A two-dimensional donor in a magnetic field: moment bounds

In effective atomic units H = ½(p + A)² − 1/r in the continuum plane, with A_φ = 5r and no spin. Enclose E, the lowest level that goes as e^(imφ) with m = −1.

Bounds are rounded outwards (lower ones down, upper ones up). Gaps and percentages come from the printed numbers.

The radial potential is 0.5/r² − 1/r − 5 + 12.5r². Without the charge, the lowest radial function is g = r exp(−2.5r²), at 5. Write E = 5 − b. Then b > 0, and dropping the r² term gives b ≤ 92/9.

The true radial function ψ is positive, so μⱼ = ∫rʲgψ dr are moments of a positive measure. Testing the equation against rʲg gives (b + 5j)μⱼ₊₁ = μⱼ + ½j(j + 2)μⱼ₋₁. From μ₀ = 1,
  μ₁ = 1/b
  μ₂ = (μ₁ + (3/2)μ₀)/(b + 5) = (2 + 3b)/[2b(5 + b)]
  μ₃ = (μ₂ + 4μ₁)/(b + 10) = (42 + 11b)/[2b(5 + b)(10 + b)]
  μ₄ = (μ₃ + (15/2)μ₂)/(b + 15) = (384 + 502b + 45b²)/[4b(5 + b)(10 + b)(15 + b)]
  μ₅ = (μ₄ + 12μ₃)/(b + 20) = (15504 + 5470b + 309b²)/[4b(5 + b)(10 + b)(15 + b)(20 + b)]
  μ₆ = (μ₅ + (35/2)μ₄)/(b + 25) = (299808 + 375780b + 49688b² + 1575b³)/[8b(5 + b)(10 + b)(15 + b)(20 + b)(25 + b)]

So every Hankel determinant of the moments is positive. Each is cleared of positive factors here, and solved within the interval left so far.
  μ₀μ₂ − μ₁²: −10 + 3b² > 0, so b ≥ 1.8257.
  μ₁μ₃ − μ₂²: 380 + 70b − 80b² − 9b³ > 0, so b ≤ 2.3188.
  3×3, from μ₀ to μ₄: 24000 − 47000b − 38500b² + 6600b³ + 7590b⁴ + 1211b⁵ + 54b⁶ > 0, so b ≥ 2.0317.
  3×3, from μ₁ to μ₅: 131508000 + 87252000b − 8627800b² − 17291000b³ − 5170740b⁴ − 679638b⁵ − 41045b⁶ − 918b⁷ > 0, so b ≤ 2.0645.
  4×4, from μ₀ to μ₆: 7025076000000 + 7684632000000b − 736738200000b² − 3561416200000b³ − 1150662020000b⁴ + 192094296000b⁵ + 191570757000b⁶ + 49947950200b⁷ + 6918351600b⁸ + 566731620b⁹ + 27479427b¹⁰ + 727896b¹¹ + 8100b¹² > 0, so b ≥ 2.0493.

To illustrate, take b a little off the final result. At b = 2.03, μ₁ to μ₄ are 0.492611, 0.283444, 0.187356 and 0.135830, and the matrix from μ₀ has pivots 1.00, 0.0408 and −3.7e-4. At b = 2.07, μ₁ to μ₅ are 0.483092, 0.280494, 0.183336, 0.133980 and 0.105755, and the matrix from μ₁ has pivots 0.483, 0.0205 and −8.4e-4. So both are excluded.

Exact root isolation continues this, with abs(b) taken at the last upper bound:
last moment | degree in b | b ≥ | b ≤ | gap/abs(b) | seconds
μ₂ | 2 | 1.8 | 10.3 | 4.1 | <0.001
μ₃ | 3 | 1.82 | 2.32 | 0.24 | 0.001
μ₄ | 6 | 2.03 | 2.32 | 0.14 | 0.002
μ₅ | 7 | 2.031 | 2.065 | 0.017 | 0.002
μ₆ | 12 | 2.049 | 2.065 | 0.0078 | 0.005
μ₇ | 14 | 2.0493 | 2.0518 | 0.0012 | 0.008
μ₈ | 20 | 2.05074 | 2.05173 | 4.8e-4 | 0.02
μ₉ | 22 | 2.05074 | 2.05093 | 9.3e-5 | 0.02
μ₁₀ | 30 | 2.050851 | 2.050921 | 3.4e-5 | 0.04
μ₁₁ | 33 | 2.050851 | 2.050866 | 7.3e-6 | 0.04
μ₁₂ | 42 | 2.0508602 | 2.0508652 | 2.4e-6 | 0.09
μ₁₃ | 45 | 2.0508602 | 2.0508614 | 5.9e-7 | 0.1
So 2.9491386 ≤ E ≤ 2.9491398. First-order theory gives b ≈ √5·Γ(3/2)/Γ(2) ≈ 1.9817, which understates the binding by 3.4%.